The scattering parameter of the tail 1/r⁶ + 1/r¹² outside a hard core in two dimensions, |m| = 1, bounded by its Born series

In the continuum in two dimensions, H = −∇² + g v(r) (ħ = 1, mass ½), with v(r) = 1/r⁶ + 1/r¹² outside a hard core at r = 1, where the wavefunction vanishes. At zero energy and |m| = 1 the radial function R approaches r − a/r. How tightly do N Born terms confine a at g = −30 and g = 800, and what changes with v divided by r²?

Bounds are rounded outwards (lower ones down, upper ones up), as is the limit on the eigenvalues x, but coefficients in formulas go to the nearest. Percentages, except shares of μ, come from the printed numbers.

Expand r R = Σ(−g)ⁿfₙ from the free solution f₀ = r² − 1. Later orders are bounded and solve −fₙ₊₁″ + fₙ₊₁′/r = v fₙ with fₙ₊₁(1) = 0. Then a = 1 + m₀g − m₁g² + m₂g³ − …, with mₙ = fₙ₊₁(∞).

v f₀ = 1/r⁴ − 1/r⁶ + 1/r¹⁰ − 1/r¹²
f₁ = 7/80 − 1/(8r²) + 1/(24r⁴) − 1/(80r⁸) + 1/(120r¹⁰)
m₀ = 7/80 = 0.0875
v f₁ = 7/(80r⁶) − 1/(8r⁸) + 1/(24r¹⁰) + 7/(80r¹²) − 11/(80r¹⁴) + 1/(20r¹⁶) − 1/(80r²⁰) + 1/(120r²²)
f₂ = 3727/2217600 − 7/(1920r⁴) + 1/(384r⁶) − 1/(1920r⁸) − 7/(9600r¹⁰) + 11/(13440r¹²) − 1/(4480r¹⁴) + 1/(28800r¹⁸) − 1/(52800r²⁰)
m₁ = 3727/2217600 ≈ 0.001680646
m₂ ≈ 0.00004693881, m₃ ≈ 1.382936×10⁻⁶, m₄ ≈ 4.121263×10⁻⁸, m₅ ≈ 1.231538×10⁻⁹, m₆ ≈ 3.682678×10⁻¹¹

These are moments of a positive measure μ on the eigenvalues x of the Birman–Schwinger kernel K = √v (−∇²)⁻¹ √v, and a − 1 = ∫ g dμ/(1 + gx). Here Tr K = 1/20 = 0.05 and Tr K² = 3/3080 ≈ 0.00097403, which exceeds each x², so 0 < x < 1/32. For g > −32, Jensen's inequality for dμ shows that 1 + (7g/80)/(1 + 3727g/194040) is below a for repulsion and above it for attraction. For x dμ it gives a ≤ 1 + 7g/80 − (3727g²/2217600)/(1 + 0.0279290g). For (1 − 32x)dμ, whose mean is (m₁ − 32m₂)/(m₀ − 32m₁) = 38617/7290660, it gives a ≥ 1 + 0.0406011g/(1 + 38617g/7290660) + 0.0468989g/(1 + g/32). With m₀m₂ − m₁² ≈ 1.2826×10⁻⁶, m₀m₃ − m₁m₂ ≈ 4.2119×10⁻⁸ and m₁m₃ − m₂² ≈ 1.2097×10⁻¹⁰, the two-point Gauss rule sharpens the first formula to 1 + (7g/80 + 0.00119283g²)/(1 + 0.0328397g + 0.0000943206g²). Decimals are shown rounded, while these formulas, the Born sums and the bounds use unrounded ones. The tables use such rules for N moments, fixing nodes at the ends of the range as needed (Radau, Lobatto), and gaps are relative to a − 1 as found by direct integration.

At g = −30 the sector has no bound state, since 30 < 32:
N | Born sum | lower | upper | gap
1 | −1.625 | −41.0 | −1.6 | 242%
2 | −3.138 | −25.9 | −5.1 | 128%
3 | −4.405 | −23.0 | −10.9 | 74%
4 | −5.525 | −21.5 | −14.56 | 43%
5 | −6.527 | −18.9 | −15.209 | 23%
6 | −7.424 | −15.92 | −15.2633 | 4.0%
7 | −8.230 | −15.308 | −15.26630 | 0.26%
Direct integration (uncertified) gives −15.26642, so the four-term sum misses by 60% and the Gauss rule by 4.3%.

At g = 800 the series diverges, its radius being below m₀/m₁ ≈ 52.06:
N | Born sum | lower | upper | gap
1 | 71.00 | 3.6 | 71.0 | 513%
2 | −1005 | 5.2 | 29.7 | 186%
3 | 23030 | 8.6 | 25.0 | 125%
4 | −543400 | 10.5 | 21.2 | 81%
5 | 1.296×10⁷ | 10.9 | 16.3 | 41%
6 | −3.099×10⁸ | 13.33 | 16.1 | 21%
7 | 7.413×10⁹ | 13.40 | 14.46 | 8.1%
Direct integration (uncertified) gives 14.14, so the upper bound has 66% of the slack at N = 4.

With v divided by r²:
v f₀ = 1/r⁶ − 1/r⁸ + 1/r¹² − 1/r¹⁴
f₁ = 13/560 − 1/(24r⁴) + 1/(48r⁶) − 1/(120r¹⁰) + 1/(168r¹²)
m₀ = 13/560 ≈ 0.02321429
v f₁ = 13/(560r⁸) − 1/(24r¹²) + 37/(840r¹⁴) − 1/(20r¹⁸) + 3/(112r²⁰) − 1/(120r²⁴) + 1/(168r²⁶)
f₂ = 23663/80720640 − 13/(26880r⁶) + 1/(2880r¹⁰) − 37/(141120r¹²) + 1/(5760r¹⁶) − 1/(13440r¹⁸) + 1/(63360r²²) − 1/(104832r²⁴)
m₁ = 23663/80720640 ≈ 0.0002931468
m₂ ≈ 4.698268×10⁻⁶, m₃ ≈ 7.801740×10⁻⁸
Now Tr K = 3/112 ≈ 0.026786 and Tr K² = 2213/7338240 ≈ 0.00030157, so 0 < x < 1/57. For g > −57, 1 + 0.00836207g/(1 + 0.00389637g) + 0.0148522g/(1 + g/57) ≤ a ≤ 1 + 13g/560 − 0.000293147g²/(1 + 0.0160270g). At g = −30 that is −0.225 ≤ a ≤ −0.2045, around the integrated −0.21407, a gap of 1.7% instead of 74%. The Gauss rule 1 + (13g/560 + 0.000142234g²)/(1 + 0.0187549g + 0.0000344471g²) gives a ≤ −0.21364. Numerically, the largest x is 1/59.66 instead of 1/33.43, and its share of μ 71% instead of 59%.